Bounds on the spin states of two spin-1/2 ions joined by a ligand at 80°

The cluster has four orbitals and six electrons, with model parameters in eV:
- ions A and B: orbital d₁ at ε = −1; U = 4
- ligand L: orbitals x and y at ε = −6; U = 4, J = 1.2
Each atom has Σ εᵢnᵢ + U Σ nᵢ↑nᵢ↓, plus Kanamori's (U − 5J/2)nᵢnⱼ − 2J Sᵢ·Sⱼ + J(c†ᵢ↑c†ᵢ↓cⱼ↓cⱼ↑ + h.c.) for each pair of its orbitals. The hopping −t Σσ (c†ᵢσ cⱼσ + h.c.) has t = 0.51 for A(d₁)–L(x); t = −0.51 for B(d₁)–L(x); t = 0.61 for A(d₁)–L(y) and B(d₁)–L(y).

E(S) is this finite model's lowest energy with total spin S, measured from −14 eV, the rounded minimum without hopping. Which spin is lowest, and how much of the Hilbert space does a proof need?

Bounds are rounded outwards (lower ones down, upper ones up, after a tiny safety margin that can shift even round values). Differences and percentages come from the printed numbers, and those marked ≤ are rounded up.

Write n(s) for an atom with n electrons and spin s. The atomic multiplets used below are
- A and B: 0(0) at 0; 1(1/2) at −1; 2(0) at 2
- L: 2(1) at −11.6; 2(0) at −9.2 and −6.8; 3(1/2) at −12; 4(0) at −12

Sort the states of spin S into classes by the multiplet on each atom, merging classes that differ by a symmetry of the bond pattern. If a state's parts have lengths xₖ, then ⟨H⟩ ≥ Σ fₖxₖ² − 2Σ τₖₗxₖxₗ, where fₖ is class k's atomic energy and τₖₗ, for l < k, is the norm of the hopping between two classes. So this comparison matrix's lowest eigenvalue bounds E(S) from below. The matrix has five classes for S = 0 and three classes for S = 1.

class | A L B | f | τ to earlier rows, S = 0 | τ to earlier rows, S = 1 | x² at the bound, S = 1 | true weight
1 | 1(1/2) 4(0) 1(1/2) | 0 | – | – | 0.888 | 0.888
2 | 2(0) 3(1/2) 1(1/2) | 3 | 1.12 to 1 | 1.12 to 1 | 0.109 | 0.109
3 | 2(0) 4(0) 0(0) | 4 | 1.12 to 2 | no such state | – | –
4 | 2(0) 2(1) 2(0) | 6.4 | no such state | 1.12 to 2 | 0.003 | 0.003
5 | 2(0) 2(0) 2(0) | 8.8 | 1.12 to 2 | no such state | – | –
6 | 2(0) 2(0) 2(0) | 11.2 | 1.12 to 2 | no such state | – | –

With their entries unrounded, the matrices' lowest eigenvalues are at least −0.43531 and −0.39414. Next, keep all states below a cut in f. Alone they give an upper bound. Keeping their coupling to the rest, whose own block is replaced by floors from its comparison matrix, gives a lower bound. For S = 1 the cuts keep 1, 5 and 6 of 6 states. The last row is a verified diagonalization, and the others took 0.05 s in all.

method | E(0) | E(1)
classes by charge alone | ≥ −0.4247 | ≥ −0.3942
classes by multiplet | ≥ −0.4354 | ≥ −0.3942
cut at 1 eV | [−0.436, 0.001] | [−0.395, 0.001]
cut at 6 eV | [−0.3904, −0.3756] | [−0.3936, −0.3746]
cut at 10 eV | [−0.3904, −0.3899] | [−0.3936, −0.3935]
all states | [−0.39040, −0.39039] | [−0.39354, −0.39353]

For S = 1 the multiplet bound misses the last row's upper end by 0.00061 eV, or 0.16% of |E(1)|, which measures the gain from hopping. Making the true state's couplings between classes all negative changes nothing, so the slack comes from its parts not attaining the norms and floors. Finer classes needn't help: for S = 0, splitting the charge classes by multiplet lowers the bound. The ground state is a triplet, and the singlet is 3.13 to 3.15 meV higher. Given its upper bound, the rows down to the cut at 6 eV already exclude the other spin shown. Comparing the bounds by multiplet with each other would wrongly favour S = 0.

With every hopping scaled, the bound by multiplet and a numerical eigenvector give these brackets.

factor | E(0) | E(1) | width/|E(1)|
0.25 | [−0.02643, −0.02619] | [−0.02622, −0.02621] | ≤0.04%
0.5 | [−0.1066, −0.1031] | [−0.10348, −0.10342] | 0.058%
1.5 | [−0.985, −0.815] | [−0.8283, −0.8261] | 0.27%
2 | [−1.713, −1.338] | [−1.3628, −1.3581] | 0.35%